A massless particle in a harmonic trap with a Gaussian dimple: local-energy bounds for a nonlocal operator

In the continuum in three dimensions (ħ = c = 1), H = |p| + V(r), where |p| = √(−∇²) and V = r²/2 − 20e^(−2r²). Bound the lowest level E for ℓ = 0, ℓ = 1 and ℓ = 3. Gaps are relative to the kinetic energy.

Bounds are rounded outwards (lower ones down, upper ones up). Gaps come from the printed numbers.

Dividing out r^ℓ turns each sector into the radial problem in D = 3 + 2ℓ dimensions. The kernel of |p| is negative off the diagonal, so Barta's inequality survives: E ≥ inf L, with L = V + (|p|ψ)/ψ, for any positive ψ. Take ψ = z^h Q(z), with z = a²/(a² + r²), h = (D + 1)/2 and a polynomial Q. Since z^h is the Poisson kernel, |p| acts on it by a derivative in a, and further derivatives give |p|z^(h+j) = z^h Tⱼ(z)/a, with T₀ = 2hz − 1 and Tⱼ₊₁ = Tⱼ + [Tⱼ/2 − (1 − z)(hTⱼ + zTⱼ′)]/(h + j). For each number of terms, a is chosen anew and linear programs choose Q, which is rounded to integers, and interval arithmetic proves each infimum. The tables show L at a few radii, the Ritz upper bound from the same functions, and the gap between the two bounds.

For ℓ = 0, D = 3, and the recursion starts with T₀ = −1 + 4z, T₁ = −1/4 − 2z + 6z², T₂ = −1/8 − z/2 − 3z² + 8z³ and T₃ = −5/64 − z/4 − 3z²/4 − 4z³ + 10z⁴.
- a = 0.4 and Q = 1 give L = V + (−5 + 20z)/2 ≥ −12.96, tightest at r ≈ 0.22. This ψ has ⟨|p|⟩ = 15/4 and ⟨V⟩ ≈ −15.497.
- a = 0.5 and Q = 1 + 39z give L = V + (−43 − 296z + 936z²)/(2Q) ≥ −12.71, tightest at r ≈ 0.20.
- a = 0.6 and Q = 3 − 16z + 33z² give L = V + (−125 + 1100z − 7800z² + 10560z³)/(24Q) ≥ −12.361, tightest at r ≈ 0.27.
- a = 0.6 and Q = 14 − 69z + 124z² − 22z³ give L = V + (−1685 + 22000z − 123120z² + 172800z³ − 35200z⁴)/(96Q) ≥ −12.344, tightest at r ≈ 0.24.
- a = 0.8 and Q = 1 + 1041z − 7094z² + 22455z³ − 32241z⁴ + 21820z⁵ give L ≥ −12.30896, tightest at r ≈ 0.20 and 0.45.
terms | L(0.05) | L(0.15) | L(0.3) | L(0.6) | L(1.5) | lower | upper | gap | lower bound's time
1 | −12.55 | −12.84 | −12.76 | −8.98 | −0.93 | −12.96 | −11.747 | 25% | 7 ms
2 | −12.56 | −12.68 | −12.53 | −9.76 | −5.55 | −12.71 | −12.281 | 8.8% | 0.2 s
3 | −12.231 | −12.303 | −12.355 | −12.183 | −1.85 | −12.361 | −12.3057 | 1.1% | 0.2 s
4 | −12.294 | −12.327 | −12.333 | −12.331 | 0.06 | −12.344 | −12.3070 | 0.76% | 0.3 s
6 | −12.30725 | −12.30865 | −12.30837 | −12.29928 | −8.493 | −12.30896 | −12.30792 | 0.021% | 0.4 s
With up to eight terms Ritz reaches −12.30793, which leaves a gap of 0.021% of the kinetic energy, itself about 4.89.

For ℓ = 1, D = 5, and the recursion starts with T₀ = −1 + 6z, T₁ = −1/6 − 2z + 8z², T₂ = −1/16 − 3z/8 − 3z² + 10z³ and T₃ = −1/32 − 3z/20 − 3z²/5 − 4z³ + 12z⁴.
- a = 0.4 and Q = 1 give L = V + (−5 + 30z)/2 ≥ −9.61, tightest at r ≈ 0.33. This ψ has ⟨|p|⟩ = 25/4 and ⟨V⟩ ≈ −15.0876.
- a = 0.5 and Q = 1 + 62z give L = V + (−68 − 708z + 2976z²)/(3Q) ≥ −9.38, tightest at r ≈ 0.32.
- a = 0.6 and Q = 1 − 7z + 20z² give L = V + (−65 + 750z − 6960z² + 12000z³)/(36Q) ≥ −9.15, tightest at r ≈ 0.35.
- a = 0.6 and Q = 7 − 38z + 74z² − 25z³ give L = V + (−2165 + 45120z − 245280z² + 403200z³ − 144000z⁴)/(288Q) ≥ −9.068, tightest at r ≈ 0.27 and 0.59.
- a = 0.8 and Q = 201 − 1154z + 1351z² + 6827z³ − 19457z⁴ + 19119z⁵ give L ≥ −9.04281, tightest at r ≈ 0.98.
terms | L(0.06) | L(0.2) | L(0.4) | L(0.8) | L(2) | lower | upper | gap | lower bound's time
1 | −7.68 | −8.94 | −9.44 | −4.74 | 0.07 | −9.61 | −8.837 | 11% | 6 ms
2 | −8.45 | −9.06 | −9.23 | −5.82 | −5.13 | −9.38 | −9.026 | 5.1% | 0.2 s
3 | −8.68 | −8.96 | −9.12 | −8.79 | −0.18 | −9.15 | −9.037 | 1.6% | 0.2 s
4 | −9.033 | −9.060 | −9.047 | −7.863 | 2.08 | −9.068 | −9.0379 | 0.44% | 0.3 s
6 | −9.0285 | −9.03897 | −9.03942 | −8.9954 | 0.821 | −9.04281 | −9.03908 | 0.054% | 0.4 s
With up to eight terms Ritz reaches −9.03908, which leaves a gap of 0.054% of the kinetic energy, itself about 6.88.

For ℓ = 3, D = 9, and the recursion starts with T₀ = −1 + 10z, T₁ = −1/10 − 2z + 12z², T₂ = −1/40 − z/4 − 3z² + 14z³ and T₃ = −1/112 − z/14 − 3z²/7 − 4z³ + 16z⁴.
- a = 0.5 and Q = 1 give L = V + (−2 + 20z) ≥ −4.25, tightest at r ≈ 0.40. This ψ has ⟨|p|⟩ = 9 and ⟨V⟩ ≈ −12.6779.
- a = 0.5 and Q = 1 + 160z − 112z² give L = V + (−142 − 2820z + 22560z² − 15680z³)/(5Q) ≥ −4.04, tightest at r ≈ 0.44.
- a = 0.6 and Q = 3 − 25z + 87z² − 46z³ give L = V + (−317 + 8615z − 75780z² + 196280z³ − 103040z⁴)/(84Q) ≥ −3.87, tightest at r ≈ 0.46.
- a = 0.8 and Q = 667 − 5959z + 21354z² − 36580z³ + 29101z⁴ − 3982z⁵ give L ≥ −3.8283, tightest at r ≈ 0.35 and 0.59.
- With two terms the search removed under 15% of the error, so no bound is listed.
terms | L(0.08) | L(0.25) | L(0.5) | L(1) | L(2.5) | lower | upper | gap | lower bound's time
1 | −2.24 | −3.62 | −4.01 | −0.21 | 1.89 | −4.25 | −3.677 | 5.8% | 6 ms
3 | −3.83 | −3.62 | −3.98 | −1.71 | −3.11 | −4.04 | −3.823 | 2.2% | 0.2 s
4 | −3.818 | −3.748 | −3.862 | −3.758 | 2.862 | −3.87 | −3.8255 | 0.45% | 0.3 s
6 | −3.7947 | −3.8231 | −3.8267 | −3.7765 | 4.257 | −3.8283 | −3.82563 | 0.027% | 0.5 s
With up to eight terms Ritz reaches −3.82564, which leaves a gap of 0.027% of the kinetic energy, itself about 9.87.

The step from ℓ = 0 to ℓ = 1 is between 3.2651 and 3.2699.